Two-sided bounds on the π ionization energies of acridine

Acridine, C₁₃H₉N, has the SMILES c1ccc2nc3ccccc3cc2c1, whose order numbers its heavy atoms. It is held planar, with these (y, z) in Å and their images under y → −y: C1 (−3.64, 0.57), C2 (−3.59, −0.86), C3 (−2.38, −1.51), C4 (−1.15, −0.78), N5 (0, −1.47), C10 (2.49, 1.31), C11 (1.21, 0.66), C12 (0, 1.36). Hydrogens lie on the outer bisectors, with C–H = 1.09 Å. Ĥ is the Coulomb Hamiltonian of 8 of its 14 valence π electrons (86 electrons in all are frozen) in 8 orbitals: π₄² π₅² π₆² π₇² of Hartree–Fock (RHF) in 6-31G, and the lowest 4 of the 7 virtual π combinations closest to the STO-3G space. Its rounded integrals define a finite-basis problem, not the continuum one. Energies are in eV, with totals counted from E(RHF) = −551.783 Eh. The Fock levels are π₄ −11.29 (20% on C12), π₅ −9.51, π₆ −8.64 (16% each on C11 and C13), π₇ −7.51 (15% on N5), π₈ 3.04 (22% on C12), π₉ 5.11 (16% each on C4 and C6), π₁₀ 6.35 and π₁₁ 7.98 (17% on N5). Percentages are uncertified weights of orbitals on atoms and, below, of vectors in excitations i → a of the RHF determinant (only the largest are listed).

ψ is the lowest of 900 ¹A₁ states (in C₂v). Bound the vertical ionization energies I₁ ≤ I₂ ≤ …, counted within each symmetry, to ²B₁ and ²A₂ states of C₁₃H₉N⁺ in the same orbitals, with trial spaces of up to n + 1 holes and n particles (1h, 2h1p, …) and sharp floors under higher levels. Bounds are rounded outwards. Widths are taken from the printed bounds; other table entries, intermediate steps and diagnostics use unrounded values.

As exceptions, the intervals for I + ε and comparisons between bounds come from the printed numbers. In the tables, the Ritz value θ₁ is an upper bound, and so is rounded up.

A converged Temple bound fixes ψ's energy at −1.2616. Counted from there, Ritz values θ_j are upper bounds on I_j. Let W be the Gram matrix of their residuals, with W₁₁ = σ₁². Let β_m be level m + 1, rounded down after an untimed diagonalization and proved by a Cholesky factorization, so that I_(m+1) ≥ β_m. If θ_m < β_m, the eigenvalues of the m×m matrix θ_j δ_jk − W_jk/√((β_m − θ_j)(β_m − θ_k)) are lower bounds on I₁ to I_m (Lehmann; Temple for m = 1).

²B₁ has 1176 states, beginning with 92% π₇ hole, 83% π₄ hole, 76% π₇² → π₈ and 43% π₅ π₆ → π₈, and β₁ = 10.74, β₂ = 12.25 and β₃ = 14.99. The bare π₇ hole has θ = 7.513 + 1.262, and 25% of its variance is from 2h1p terms; its largest part is 9.9% π₅ π₆ π₇ → π₉ π₁₀. At 3h2p, θ₁ = 7.531, θ₂ = 10.847, W₁₁ = 1.724, W₂₂ = 2.716 and |W₁₂| = 0.09272. Temple gives I₁ ≥ 7.531 − 1.724/(10.74 − 7.531) ≈ 6.99. For m = 2 the diagonal is 7.531 − 1.724/4.719 = 7.17 and 10.847 − 2.716/1.403 = 8.91, and the coupling 0.09272/√(4.719×1.403) = 0.0360, so I₁ ≥ 7.16 and I₂ ≥ 8.91.
space | size | ms | θ₁ | σ₁ | I₁ ≥ (m = 1) | I₁ ≥ (m = 2) | I₁ ≥ (m = 3) | I₂ without β₁
1h | 2 | 2 | 8.78 | 4.86 | −3.27 | – | – | ≤ 12.56
2h1p | 34 | 3 | 8.30 | 4.13 | 1.32 | −22.19 | 3.63 | [5.75, 11.73]
3h2p | 206 | 4 | 7.54 | 1.31 | 6.99 | 7.16 | 7.29 | [8.91, 10.85]
4h3p | 588 | 20 | 7.496 | 0.832 | 7.282 | 7.350 | 7.403 | [10.52, 10.79]
5h4p | 970 | 93 | 7.4788 | 0.154 | 7.4715 | 7.4738 | 7.4756 | [10.739, 10.751]
6h5p | 1142 | 150 | 7.4784 | 0.0700 | 7.4768 | 7.4773 | 7.4777 | [10.7462, 10.7495]
At 4h3p, m = 3 is 2.3 times as tight as Temple. At 2h1p, m = 2 is 4.4 times looser than Temple.

²A₂ has 1176 states, beginning with 92% π₆ hole, 90% π₅ hole, 69% π₆ π₇ → π₈ and 41% π₇² → π₁₀, and β₁ = 9.45, β₂ = 13.65 and β₃ = 14.04. The bare π₆ hole has θ = 8.642 + 1.262, and 17% of its variance is from 2h1p terms; its largest part is 9.2% π₅ π₆ π₇ → π₈ π₁₀. At 3h2p, Temple gives I₁ ≥ 8.696 − 1.314²/(9.45 − 8.696) ≈ 6.40.
space | size | ms | θ₁ | σ₁ | I₁ ≥ (m = 1) | I₁ ≥ (m = 2) | I₁ ≥ (m = 3) | I₂ without β₁
1h | 2 | 2 | 9.91 | 4.66 | – | 2.97 | – | [4.25, 10.77]
2h1p | 34 | 3 | 9.56 | 4.16 | – | 5.26 | – | [5.38, 10.32]
3h2p | 206 | 4 | 8.70 | 1.31 | 6.40 | 8.34 | – | [9.09, 9.51]
4h3p | 588 | 20 | 8.67 | 0.921 | 7.58 | 8.49 | 8.50 | [9.30, 9.48]
5h4p | 970 | 100 | 8.6406 | 0.167 | 8.6059 | 8.6349 | 8.6353 | [9.4477, 9.4523]
6h5p | 1142 | 160 | 8.6402 | 0.0779 | 8.6326 | 8.6388 | 8.6389 | [9.4509, 9.4519]
At 5h4p, m = 3 is 6.5 times as tight as Temple.

The best bounds, including those from β, compare with Koopmans' theorem (ε is the Fock level, as rounded) as follows, for the distinct tabulated levels enclosed to within 2 eV:
state | largest part | I | width/I | Koopmans' −ε | I + ε
1 ²B₁ | 92% π₇ hole | [7.4777, 7.4784] | 0.0094% | 7.51 | [−0.0323, −0.0316]
1 ²A₂ | 92% π₆ hole | [8.6389, 8.6402] | 0.015% | 8.64 | [−0.0011, 0.0002]
2 ²A₂ | 90% π₅ hole | [9.4509, 9.4519] | 0.011% | 9.51 | [−0.0591, −0.0581]
2 ²B₁ | 83% π₄ hole | [10.7462, 10.7495] | 0.031% | 11.29 | [−0.5438, −0.5405]